Weighted clusters for the spin-1 Heisenberg model on the Shastry–Sutherland lattice with the diagonals of its squares, J = (1, 1, 1)

Spins 1 sit on the infinite Shastry–Sutherland lattice with the diagonals of its squares. Its 2D cell has four sites (A1 to A4), and A3(0,−1) is A3 shifted by (0,−1) cells. Each cell's 14 bonds form three symmetry classes:
class 1, J₁ = 1: A1–A3, A1–A3(0,−1), A1–A4, A1–A4(−1,0), A2–A3, A2–A3(1,0), A2–A4, A2–A4(0,1) (making a connected net)
class 2, J₂ = 1: A1–A2(−1,0), A3–A4(0,1) (making dimers)
class 3, J₃ = 1: A1–A2, A1–A2(−1,−1), A3–A4, A3–A4(−1,1) (diagonals, making chains)
H = Σ J Sᵢ·Sⱼ counts each bond once, with ħ = 1. Bound the ground-state energy per site, e.

Bounds are rounded outwards (lower ones down, upper ones up). Unless stated otherwise, gaps and percentages come from the printed numbers.

Let c₁, c₂, c₃ be the means of ⟨S·S⟩ over each class. Then e = 2c₁ + 0.5 c₂ + c₃. Adding angular momenta shows c₂ ≥ −2 on a bond and 4c₁ + 2c₃ ≥ −4 on a tetrahedron (A1, A2, A3, A4). Multiplying by 0.5 and 0.5 and summing gives e ≥ −3.0000.

Any state bounds e from above. These repeat a unit along the given cell vectors, perhaps with commuting or disjoint gates on top, so that interval arithmetic can evaluate them on the infinite lattice.
optimized unit | repeated by | e ≤
four unentangled spins | (1,0) (0,1) | −1.5 + 10⁻⁶
four spins with 14 commuting gates exp(−iθSᶻSᶻ), one a bond, in local axes | (1,0) (0,1) | −1.8158
two 10-site clusters | (2,−3) (1,1) | −1.7462
two 10-site clusters joined by six 3-site gates | (2,−3) (1,1) | −1.8406

For Anderson's cluster bound, spread one cell's total couplings, 8 for c₁, 2 for c₂ and 4 for c₃, over the matching terms in a cluster, to make an operator W. Averaged over its symmetry copies, ⟨W⟩ = 4e in the ground state, so e ≥ λ/4 for its lowest eigenvalue λ. The weights can be tuned, and other terms added with weights that cancel over equivalent places, since neither changes that average. These are five of 38 clusters tried with tuned weights, each the best trade-off of bound and simplicity in its size range, except IV, picked as a weaker contrast:
I, a tetrahedron with one of its twelve neighbours: A1, A2, A3, A4, A1(1,0)
II, a tetrahedron with two of its twelve neighbours: A1, A2, A3, A4, A1(1,0), A4(0,1)
III, A1 with its seven neighbours: A1, A2(−1,0), A3, A4(−1,0), A4, A3(0,−1), A2, A2(−1,−1)
IV, a class-2 bond with six of its ten neighbours: A1, A2(−1,0), A3, A4(−1,0), A4, A3(−1,0), A3(0,−1), A4(−1,1)
V, A1 with its seven neighbours and two further sites: A1, A2(−1,0), A3, A4(−1,0), A4, A3(0,−1), A2, A2(−1,−1), A4(0,1), A3(−1,−1)

The table has certified lower bounds on e, with the number of free weights in brackets. The gap is from a row's best bound to the best trial state's energy, relative to that energy's magnitude, 1.8406.
cluster | sites | bonds by class | equal weights | tuned weights | added pair terms | added four-site terms | gap | seconds
I | 5 | 5+1+2 | −2.8252 | −2.4021 (5) | −2.3950 (10) | −2.3912 (11) | 30% | 0.2
II | 6 | 6+2+2 | −2.8224 | −2.3720 (7) | −2.3608 (20) | −2.3238 (34) | 26% | 0.5
III | 8 | 10+2+4 | −2.4876 | −2.1237 (6) | −2.0912 (16) | −2.0760 (29) | 13% | 3
IV | 8 | 8+3+4 | −2.5720 | −2.4821 (2) | −2.4795 (4) | none free | 35% | 0.8
V | 10 | 12+4+4 | −2.6041 | −2.1220 (8) | −2.0809 (26) | not run | 13% | 36
On III, tuned weights close 56% of the gap from −2.4876, added pair terms 5.0% and added four-site terms 2.3%. The 6 sites of II beat the 8 of IV by 0.1557.

Number the sites of III from 1 to 8. Each row's terms share its weight evenly.
for | terms | equal weight | mean in a ground state of that W | tuned weight
c₁ | 1–3, 1–4 | 1.6 | 0.694 | 2.54
c₁ | 1–5, 1–6 | 1.6 | −0.265 | 2.43
c₁ | 2–3, 2–4 | 1.6 | −1.054 | 0.63
c₁ | 3–7, 4–8 | 1.6 | −0.932 | 1.17
c₁ | 5–7, 6–8 | 1.6 | 0.132 | 1.23
c₂ | 1–2 | 1 | −1.174 | 1.6
c₂ | 5–6 | 1 | −1.260 | 0.4
c₃ | 1–7, 1–8 | 2 | −1.341 | 3.08
c₃ | 3–5, 4–6 | 2 | −1.277 | 0.92
Equal weights let c₁ be −1.054 on 2–3 but 0.694 on the equivalent 1–3. Tuning gives these two terms the weights 0.32 and 1.3, and both means become −0.165 in a mixture of the tuned W's lowest states. For total Sᶻ = 0, 1, 2, 3, 4, W's lowest levels are −8.4951, −8.4951, −8.4951, −8.4941, −8.2667, and no other sector goes below the least of them. With these rounded weights, interval Cholesky factorization proves W ≥ −8.4951, so e ≥ −2.1238. The table's −2.1237 comes from a separate certificate, with the weights tuned to seven decimals.

That optimum still tells apart operators that the lattice makes equivalent. Added terms equalize the sets (a), (b) and (c) in turn, each the best of up to four tried, using six of the ten further free weights.
set | added terms | mean just before its turn | weight
(a) | S·S on 2–7, 2–8 | 0.922 | 0.93
(a) | S·S on 3–6, 4–5 | 0.620 | −0.93
(b) | (S·S)² on 1–3, 1–4 | 1.510 | 0.03
(b) | (S·S)² on 1–5, 1–6 | 1.486 | −0.2
(b) | (S·S)² on 2–3, 2–4 | 1.512 | 0.02
(b) | (S·S)² on 3–7, 4–8 | 1.639 | 0.08
(b) | (S·S)² on 5–7, 6–8 | 1.608 | 0.07
(c) | S·S on 2–5, 2–6 | 0.201 | 0.14
(c) | S·S on 5–8, 6–7 | 0.138 | −0.14
The nine earlier weights are now 2.69, 1.98, 0.94, 1.28, 1.11, 1.75, 0.25, 3.29, 0.71. With this rounding, W ≥ −8.3693, so e ≥ −2.0924, a gain of 0.0314. With unrounded weights, the three steps bring 86%, 10% and 4% of the gain. The table's −2.0912 comes from a separate certificate, with all 16 free weights tuned to seven decimals.

The best lower bound is the table's entry for III with added four-site terms, whose certificate isn't printed. So −2.0760 ≤ e ≤ −1.8406, which is 0.3406 to 0.5760 below the unentangled state's −1.5.
uncertified mean | optimum of cluster III | best trial state | difference × coefficient in e
c₁ | −0.1328 | −0.1386 | −0.0116
c₂ | −1.2492 | −1.0794 | 0.0849
c₃ | −1.1858 | −1.0238 | 0.1620
The last column adds up to 0.2353, which differs from cluster III's gap of 0.2354 owing to rounding.

Retuning cluster III, without added terms, at other values of J₂ gives these bounds, beside its uncertified means:
J₂ | e ≥ | c₁ | c₂ | c₃
0.25 | −1.7333 | −0.29 | −0.73 | −1.07
0.5 | −1.8405 | −0.23 | −0.97 | −1.14
0.75 | −1.9730 | −0.19 | −1.14 | −1.16
1.25 | −2.2878 | −0.14 | −1.36 | −1.15
1.5 | −2.4620 | −0.13 | −1.43 | −1.14
2 | −2.8336 | −0.10 | −1.54 | −1.09
Used as a trial state at another J₂, the original ground state has energy e + (0.5 c₂)(J₂ − 1), which can't be below that row's bound. Since e ≤ −1.8406, J₂ = 2 gives c₂ ≥ (−2.8336 + 1.8406)/0.5 ≥ −1.986 and J₂ = 0.25 gives c₂ ≤ (−1.7333 + 1.8406)/(−0.375) ≤ −0.286.